Quantum bond vibrations in an acyclic C₁₃H₁₅⁺ skeleton

In a Su–Schrieffer–Heeger model without Coulomb terms, 12 π electrons in all, each of spin ½, move on 13 carbon atoms, bonded along 1–2–3–4–5–6–7–8–9–10, 3–13, 6–11–12. The one-electron matrix h has −t on each of the 12 bonds, and each t is the coordinate of its own untruncated oscillator, with the potential (t − 1)²/κ and the quantum ω. In units of an unstrained bond's hopping, κ = 1 and ω = 0.1. Enclose the ground energy E, counted from the free oscillators' zero-point energy.

Bounds are rounded outwards (lower ones down, upper ones up), and both terms of a bond's energy are rounded so as to lower it. The tables' gaps come from the printed numbers.

At t = 1, det(x + h) = x(x − 1)(x + 1)(x⁴ − 4x² + 2)(x⁶ − 7x⁴ + 12x² − 3). The occupied Hückel levels are −2.112, −1.848, −1.496, −1.000, −0.765, −0.548, which before rounding give −15.539. A Lewis structure that doubles 1–2, 3–13, 5–6, 7–8, 9–10, 11–12, at t = 2, gives E ≤ −6·3 = −18.

At any geometry the electrons' energy is at least −tr|X| − μ, with X = h − μ, and tr|X| ≤ tr(A + XA⁻¹X)/2 for every matrix A > 0. That is quadratic in the t's, so H lies above a set of softened harmonic oscillators. For μ = 0 and a diagonal A, each atom adds −A/2. A bond gains −ct², with c the mean of 1/A on its two atoms, and its ground energy is −c/(1 − κc) + (ω/2)(√(1 − κc) − 1).
A = 2.4, as in McClelland's bound, gives E ≥ −13·1.2 − 12(0.7143 + 0.0119) = −24.3144. Better, take A = 1.9 on the four atoms with one bond, 2.4 on the seven atoms with two bonds and 2.9 on the two atoms with three bonds:
three bonds of type 1–2: c = 215/456, 1 − κc = 241/456, energy −0.8922 − 0.0137
one bond of type 1–3: c = 240/551, 1 − κc = 311/551, energy −0.7718 − 0.0125
three bonds of type 2–2: c = 5/12, 1 − κc = 7/12, energy −0.7143 − 0.0119
five bonds of type 2–3: c = 265/696, 1 − κc = 431/696, energy −0.6149 − 0.0107
So E ≥ −(4·1.9 + 7·2.4 + 2·2.9)/2 − 3·0.9059 − 1·0.7843 − 3·0.7262 − 5·0.6256 = −23.9086.

From above, relaxing the bonds to t = 1 + κp, with p the bond order, moves the levels to −3.33, −2.94, −2.48, −1.88, −1.51, −1.17, at an elastic cost of 5.582. From the unrounded levels, that determinant gives E ≤ −21.025, and mixing in states with one phonon and one electron–hole pair gives E ≤ −21.072 (20 ms). The unrounded levels' HOMO–LUMO gap goes from 0.548 to 1.172. The tables give upper minus lower bound relative to the upper bound's gain over Hückel, here 5.533. The choice A = |X|, with μ at the Fermi level, makes the inequality exact at one geometry. At the relaxed one its diagonal is 1.86, 2.25, 2.54, 2.05, 2.17, 2.33, 2.16, 2.07, 2.30, 1.77, 2.28, 1.78, 1.65. The first two rows are worked above, and each later bound is a separate certificate with a full matrix A.
A | E ≥ | gap
a number | −24.3144 | 59%
by number of bonds | −23.9086 | 51%
|X| with every t ≈ 1.64 | no bound: the oscillators are unstable | undefined
|X| at the relaxed geometry | −21.293 | 4.0%
optimized (20 ms) | −21.280 | 3.8%

At the relaxed geometry the comparison potential touches the true one and is convex, so for classical nuclei that geometry is the global minimum (to 10⁻⁶ in energy). The optimized A leaves frequencies of 0.36, 0.39, 0.45, 0.48, 0.52, 0.58, 0.65, 0.69, 0.72, 0.75, 0.77, 0.78 times ω. Against the determinant it loses 0.255, 4.0% of that in the potential's minimum and 96.0% in zero-point energy, while the phonon admixture gains 0.047. Uncertified:
bonds | Hückel p | relaxed t | mean t in the lower bound
1–2 | 0.91 | 1.95 | 1.94
2–3 | 0.40 | 1.30 | 1.31
3–4 | 0.47 | 1.40 | 1.40
3–13 | 0.77 | 1.86 | 1.83
4–5 | 0.73 | 1.78 | 1.76
5–6 | 0.54 | 1.52 | 1.51
6–7 | 0.54 | 1.52 | 1.52
6–11 | 0.47 | 1.41 | 1.41
7–8 | 0.72 | 1.77 | 1.75
8–9 | 0.52 | 1.42 | 1.43
9–10 | 0.84 | 1.90 | 1.88
11–12 | 0.86 | 1.89 | 1.89

one change | range of relaxed t | E ≥, relaxed A | E ≥, optimized A | E ≤ | gap
ω = 0.03 | as above | −21.106 | −21.104 | −21.039 | 1.2%
ω = 0.3 | as above | −21.828 | −21.742 | −21.154 | 10%
ω = 0.5 | as above | −22.363 | −22.170 | −21.223 | 17%
ω = 1 | as above | −23.700 | −23.148 | −21.361 | 31%
κ = 0.1 | 1.04 to 1.09 | −16.113 | −16.113 | −16.085 | 5.1%
κ = 0.2 | 1.08 to 1.18 | −16.686 | −16.686 | −16.633 | 4.8%
κ = 0.3 | 1.11 to 1.28 | −17.260 | −17.258 | −17.182 | 4.6%
κ = 1.2 | 1.34 to 2.15 | unstable | −22.438 | −22.197 | 3.6%
κ = 1.5 | 1.40 to 2.45 | unstable | −24.187 | −23.893 | 3.5%